Lattice gas on the 1/5-depleted square lattice, with a hard core, V₁′, V₂ and V₂′

The infinite 1/5-depleted square lattice consists of the integer points (x, y) with x + 2y not divisible by 5, with metric R² = x² + y². Each site has an occupation n = 0 or 1, and H = Σ V nᵢnⱼ, counting each pair once, with couplings labelled by symmetry class. No two particles may form a pair of class 1.

class | R² | example | pairs per site
1 | 1 | (1,0) to (2,0) | 1
1′ | 1 | (0,1) to (1,1) | 1/2
2 | 2 | (1,0) to (0,1), ends share no class-1 neighbours | 1
2′ | 2 | (1,0) to (2,1), ends share 2 class-1 neighbours | 1/2

Bound the least energy per site E₀ at each density θ from 0 to close packing, for (V₁′, V₂, V₂′) = (12, 8, 5), (4, 1, 1), (20, 1, −2) and (20, 15, −14).

With spatial averages θ = ⟨n⟩ and P = ⟨nᵢnⱼ⟩, the energy per site is E = (1/2)V₁′P₁′ + V₂P₂ + (1/2)V₂′P₂′. An inequality that holds in every state of a small cluster can be averaged over all the cluster's symmetry images. That makes it a linear constraint on these moments in any configuration, periodic or not. Below, a, b, c, … are the values on a cluster's sites, in order, and brackets give the classes of their pairs. Coexisting domains of two structures attain the chord between their points (θ, E). Kanamori's method proves a chord to be E₀ by writing E minus the chord as a sum of nonnegative terms.

For (12, 8, 5), E = 6P₁′ + 8P₂ + (5/2)P₂′. A search of periodic cells suggests these structures, with moments (θ, P₁′, P₂, P₂′):
I: the empty lattice; (0, 0, 0, 0); E = 0
II: particles only where 2x − y ≡ 3 mod 5 (4-site cell); (1/4, 0, 0, 0); E = 0
III: particles only where 2x − y ≡ 1, 4, 8, 12 mod 15 (12-site cell); (1/3, 0, 0, 1/6); E = 5/12
IV: particles only where 2x − y ≡ 2, 3 mod 5 (4-site cell); (1/2, 1/2, 0, 1/2); E = 17/4

Chord I–II is exact, as E = 6P₁′ + 8P₂ + (5/2)P₂′ ≥ 0.
On the square a (1,0), b (2,0), c (1,1), d (2,1) [ab, ac, bd, cd excluded; ad, bc in class 2′], the integer N = a+b+c+d has ⟨N⟩ = 4θ and ⟨N²⟩ = 4θ + 4P₂′, so (N−1)(N−2) ≥ 0 gives L₁ = 1 − 4θ + 2P₂′ ≥ 0.
Chord II–III is exact, as E − (5θ − 5/4) = (5/4)L₁ + 6P₁′ + 8P₂ ≥ 0.
On the right triangle a (1,0), b (0,1), c (1,1) [ac excluded; bc in 1′; ab in 2], (a+b+c−1)(a+b+c−2) ≥ 0 gives L₂ = 1 − 3θ + P₁′ + P₂ ≥ 0.
Chord III–IV is exact, as E − (23θ − 29/4) = (5/4)L₁ + 6L₂ + 2P₂ ≥ 0.
On (1,0), (2,1) [in class 2′], L₃ = ⟨b(1−a)⟩ = θ − P₂′ ≥ 0.
Also 1/2 − θ = (1/2)L₁ + L₃, so IV is close-packed.

So at chemical potential μ the ground state has θ = 1/4 for 0 < μ < 5 and θ = 1/3 for 5 < μ < 23. A linear program at fixed θ also bounds E₀, starting from the range that the one-site moment leaves each term alone (Fréchet's inequalities). The table gives its bound at the θ of II, III and IV as larger clusters are admitted, and the worst gap there, relative to |E| = 17/4 of IV.

θ | 1/4 | 1/3 | 1/2 | gap
each term alone (Fréchet) | 0 | 0 | 0 | 100%
plus L on ≤ 3 sites | 0 | 0 | 3 | 29%
plus L on ≤ 4 sites | 0 | 5/12 | 17/4 | 0

For (4, 1, 1), E = 2P₁′ + P₂ + (1/2)P₂′. The candidates are:
I: θ = 0, E = 0
II: θ = 1/4, E = 0
III: θ = 1/3, E = 1/12
V: particles only where x + y ≡ 0 mod 2 (8-site cell); (1/2, 0, 1/2, 1/2); E = 3/4

Chord I–II is exact, as E = 2P₁′ + P₂ + (1/2)P₂′ ≥ 0.
Chord II–III is exact, as E − (θ − 1/4) = (1/4)L₁ + 2P₁′ + P₂ ≥ 0.
Chord III–V is exact, as E − (4θ − 5/4) = (1/4)L₁ + L₂ + P₁′ ≥ 0.
So θ = 1/4 for 0 < μ < 1 and θ = 1/3 for 1 < μ < 4. At θ = 1/2 the linear program's bound, with Fréchet's inequalities always kept, drops from 3/4 to 1/2 without L₁ and 1/4 without L₂. No other single L matters there.

For (20, 1, −2), E = 10P₁′ + P₂ − P₂′. The candidates are:
I: θ = 0, E = 0
VI: particles only where 3x + y ≡ 1, 9 mod 10 (8-site cell); (1/4, 0, 0, 1/4); E = −1/4
VII: particles only at (1,−1), (−1,0), (3,0), (0,1), (2,2), (0,3), with periods (4,−2), (2,4) (16-site cell); (3/8, 0, 1/8, 3/8); E = −1/4
V: θ = 1/2, E = 0

Chord I–VI is exact, as E + θ = L₃ + 10P₁′ + P₂ ≥ 0.
On a (0,−1), b (1,−1), c (−1,0), d (1,0), e (2,0), f (0,1), g (1,1), add these lines, whose means follow the arrows:
  c + g − (a + b + d + f) → −2θ
  2bd + fg → 3P₁′
  2be + ad + df → 4P₂
  −2eg → −2P₂′
  af − cd → 0, in a further class 3′, with R² = 4
  bf − cg → 0, in a further class 4, with R² = 5
  ag − bc → 0, in a further class 4′, with R² = 5
Over 60 allowed states the least sum is −1, so L₄ = 1 − 2θ + 3P₁′ + 4P₂ − 2P₂′ ≥ 0.
Chord VI–VII is exact, as E + 1/4 = (1/2)L₃ + (1/4)L₄ + (37/4)P₁′ ≥ 0.
Chord VII–V is exact, as E − (2θ − 1) = L₂ + L₃ + 9P₁′ ≥ 0.
So θ = 1/4 for −1 < μ < 0 and θ = 3/8 for 0 < μ < 2.

For (20, 15, −14), E = 10P₁′ + 15P₂ − 7P₂′. The candidates are:
I: θ = 0, E = 0
VI: θ = 1/4, E = −7/4
III: θ = 1/3, E = −7/6
VII: θ = 3/8, E = −3/4
IV: θ = 1/2, E = 3/2

Chord I–VI is exact, as E + 7θ = 7L₃ + 10P₁′ + 15P₂ ≥ 0.
On a (0,−1), b (1,−1), c (1,0), d (2,0), e (−1,1), f (0,1), g (1,1), k (0,2), add:
  e − (b + c + f) → −2θ
  bc + fg → 2P₁′
  ac + bd + cf + gk → 4P₂
  −(dg + ek) → −2P₂′
  bf − ae → 0, in class 4
Over 75 allowed states the least sum is −1, so L₅ = 1 − 2θ + 2P₁′ + 4P₂ − 2P₂′ ≥ 0.
Chord VI–III is exact, as E − (7θ − 7/2) = (7/2)L₅ + 3P₁′ + P₂ ≥ 0.
Chord III–VII is exact, as E − (10θ − 9/2) = L₂ + (7/2)L₅ + 2P₁′ ≥ 0.
Chord VII–IV is exact, as E − (18θ − 15/2) = 5L₂ + 2L₃ + (5/2)L₅ ≥ 0.
So θ = 1/4 for −7 < μ < 7, θ = 1/3 for 7 < μ < 10 and θ = 3/8 for 10 < μ < 18.

The searches whose results were kept took 0.1 s, with candidate clusters and inequalities already listed.